The spin of six strongly repelling electrons on a seven-dot piece of the triangular lattice

The dots, with one orbital each, lie on a triangular grid:

   1   2
 3   4   5   6
           7

The 10 nearest-neighbour bonds are 1–2, 3–4–5–6–7, 1–3, 1–4, 2–4, 2–5 and 5–7. The Hamiltonian is H = −t Σ hᵢⱼ + U Σ nᵢ↑nᵢ↓, where hᵢⱼ = Σσ (c†ᵢσ cⱼσ + h.c.) hops along a bond. Here t = 1, so energies are in units of t.

This finite Hubbard model holds six electrons, and E(S) is its lowest energy with total spin S. Which spin does the ground state have at large U, and from which U on can that be proved?

Each U that suffices for the proof is rounded up, as are bounds marked ≤. Ratios come from the printed numbers.

The one-electron levels are −3.09363, −1.77819, −0.18923, 0.67615, 1, 1.54122 and 1.84368. The fully polarized state fills the lowest six, for an energy of −1.8437 at any U. There is one hole, and the product of the matrix elements −t is negative around the loop through dots 1, 2 and 4, so Nagaoka's sign condition fails. Let T be the hopping, P project on states with no doubly occupied dot, and Q = 1 − P. At U = ∞ only PTP is left.

S | multiplets in P | in Q | lowest of T | lowest of PTP
0 | 35 | 455 | −10.1221 | −2.8138
1 | 63 | 525 | −9.2567 | −2.7302
2 | 35 | 105 | −6.4785 | −2.5638
3 | 7 | 0 | −1.8437 | −1.8437

The singlet wins at U = ∞, and since that state feels no repulsion, its energy E* ≈ −2.8138 is an upper bound at every U. For another spin, let γ be the height of PTP above E*, and κ the depth of T below E*, so that Q(H − E*)Q ≥ U − κ. With B = QTP, the Schur complement shows that this spin lies above E* once U > κ + ‖B(PTP − E*)⁻¹B†‖, and more crudely once U > κ + ‖B‖²/γ. For S = 1 the crude value is about 6.4429 + 19.96/0.0836. Keeping all of QHQ gives the exact U at which the spin passes E*. Each value is rounded up and verified (0.1 s in all), and covers every larger U. S = 3 has no states in Q, and stays above E*.

S | κ | γ | ‖B‖² | U that suffices: crude | with the resolvent | with all of QHQ
1 | 6.4429 | 0.0836 | 19.96 | 246 | 231 | 224
2 | 3.6647 | 0.2500 | 13.58 | 58.0 | 56.3 | 51.2

So the ground state is a singlet for every U ≥ 224. The crude test asks for 1.10 times that, and the resolvent for 1.03 times. The singlet's own energy is lower at finite U, and an upper bound found at one U holds for all smaller U. Using it in place of E* extends the proof a step at a time.

from U | E(0) ≤ | first other spin to reach it | proved down to U
224 | −2.9118 | 1 | 103
103 | −3.0261 | 1 | 62.6
62.6 | −3.1611 | 1 | 42.7
42.7 | −3.3192 | 1 | 31
31 | −3.5030 | 1 | 23.4
23.4 | −3.7152 | 1 | 18.1
18.1 | −3.9596 | 1 | 14.2
14.2 | −4.2421 | 1 | 11.3

Together these prove S = 0 for all U ≥ 11.3, where we stop. Uncertified values of E(S) − E*, for the spins that depend on U, are:

U | S = 0 | S = 1 | S = 2
10 | −1.933 | −1.595 | −0.870
20 | −1.045 | −0.811 | −0.361
50 | −0.433 | −0.285 | −0.006
100 | −0.219 | −0.102 | 0.120
200 | −0.110 | −0.010 | 0.185
500 | −0.044 | 0.046 | 0.224
1000 | −0.022 | 0.065 | 0.237

Other electron numbers N < 7 go the same way.

N | E* | other S | κ | γ | ‖B‖² | U with the resolvent | with all of QHQ
2 | −5.1059 (S = 0) | 1 | −0.2341 | 0.2341 | 0.00 | 0 | 0
3 | −5.9505 (S = 1/2) | 3/2 | −0.8895 | 0.8895 | 0.00 | 0 | 0
4 | −5.7776 (S = 0) | 1 | 2.3771 | 0.4926 | 14.32 | 28.9 | 23.7
4 | the same | 2 | −1.3927 | 1.3927 | 0.00 | 0 | 0
5 | −4.6936 (S = 1/2) | 3/2 | 2.7849 | 0.4995 | 14.10 | 28.3 | 22.8
5 | the same | 5/2 | −1.3087 | 1.3087 | 0.00 | 0 | 0